A ring of 21 squares around 1/10 of a flux quantum

· · · · · A
B C D E F G
H ○ ○ I J K
L ○ M N O ·
P Q R S · ·
T U · · · ·

A flux f = 1/10 threads the hole ○, and the lettered unit squares are field-free, with Neumann walls. Bound the lowest eigenvalue λ₁ of the continuum magnetic Laplacian.

Bounds, including those on the difference between two levels, are rounded outwards (lower ones down, upper ones up). Gaps and that difference come from the printed bounds.

For an upper bound, let ψ have constant modulus, and let its phase change only across the strips from the hole to the outside: C, D, H and L of length 1; MR and QU of length 2; IJK and MNO of length 3. They cross at right angles in M, and add like resistors, to Σ1/length = 17/3, so λ₁ ≤ (π/5)²/(21×17/3) ≤ 0.00332.

From below, split ψ into its means on the squares and a remainder, which costs at least π². That gives 1/λ₁ ≤ 1/a + 1/π², where a is the lowest level of the squares' graph Laplacian, with the phase π/5 on PQ and TU. Less 0.00186, that matrix has these Gaussian pivots:

square | neighbours | diagonal | pivot
A | G | 0.99814 | 0.998
B | C H | 1.99814 | 1.998
C | B D | 1.99814 | 1.498
D | C E | 1.99814 | 1.330
E | D F I | 2.99814 | 2.247
F | E G J | 2.99814 | 2.553
G | A F K | 2.99814 | 1.605
H | B L | 1.99814 | 1.212
I | E J N | 2.99814 | 2.441
J | F I K O | 3.99814 | 2.896
K | G J | 1.99814 | 0.784
L | H P | 1.99814 | 1.158
M | N R | 1.99814 | 1.998
N | I M O S | 3.99814 | 2.901
O | J N | 1.99814 | 0.777
P | L Q T | 2.99814 | 2.119
Q | P R U | 2.99814 | 2.526
R | M Q S | 2.99814 | 1.933
S | N R | 1.99814 | 0.470
T | P U | 1.99814 | 1.343
U | Q T | 1.99814 | 1.1×10⁻⁵

All 21 are positive, so a > 0.00186 and λ₁ ≥ 0.00185. On Crouzeix–Raviart triangles of diameter h:

h | edges | Liu's bound | linear Ritz | gap/Ritz | time
1 | 142 | 0.00202 | 0.00247 | 18% | 20 ms
1/2 | 536 | 0.00213 | 0.00232 | 8.2% | 40 ms
1/4 | 2080 | 0.002185 | 0.002257 | 3.2% | 70 ms
1/8 | 8192 | 0.002206 | 0.002235 | 1.3% | 0.3 s

Given Liu's bound on a higher level, Lehmann–Goerisch with quartic elements encloses two.

f | graph bound | given | λ₁ | λ₂ | strips' bound
1/16 | 0.000728 | λ₃ ≥ 0.301 | 0.0008702 to 0.0008703 | 0.1661 to 0.1662 | π²/7616 ≤ 0.00130
1/10 | 0.00185 | λ₃ ≥ 0.305 | 0.002219 to 0.002221 | 0.1614 to 0.1615 | π²/2975 ≤ 0.00332
1/8 | 0.00288 | λ₃ ≥ 0.308 | 0.003457 to 0.003458 | 0.1573 to 0.1575 | π²/1904 ≤ 0.00519
1/4 | 0.0111 | λ₃ ≥ 0.325 | 0.01338 to 0.01339 | 0.1309 to 0.1310 | π²/476 ≤ 0.0208
3/8 | 0.0233 | λ₃ ≥ 0.338 | 0.02762 to 0.02763 | 0.1035 to 0.1036 | 9π²/1904 ≤ 0.0467
7/16 | 0.0290 | λ₃ ≥ 0.342 | 0.03405 to 0.03407 | 0.09348 to 0.09350 | 7π²/1088 ≤ 0.0635
1/2 | 0.0314 | λ₃ ≥ 0.343 | 0.03684 to 0.03685 | 0.08948 to 0.08949 | π²/119 ≤ 0.0830

At f = 1/2 they avoid crossing by 0.0526 to 0.0527, and the lower quartic state has these probabilities, in percent and uncertified:

  ·   ·   ·   ·   · 8.4
0.2 1.1 3.2 5.5 7.1 8.0
0.1   ○   ○ 6.3 7.2 7.8
1.0   ○ 5.9 6.5 7.1   ·
2.5 3.7 5.3 6.2   ·   ·
3.2 3.7   ·   ·   ·   ·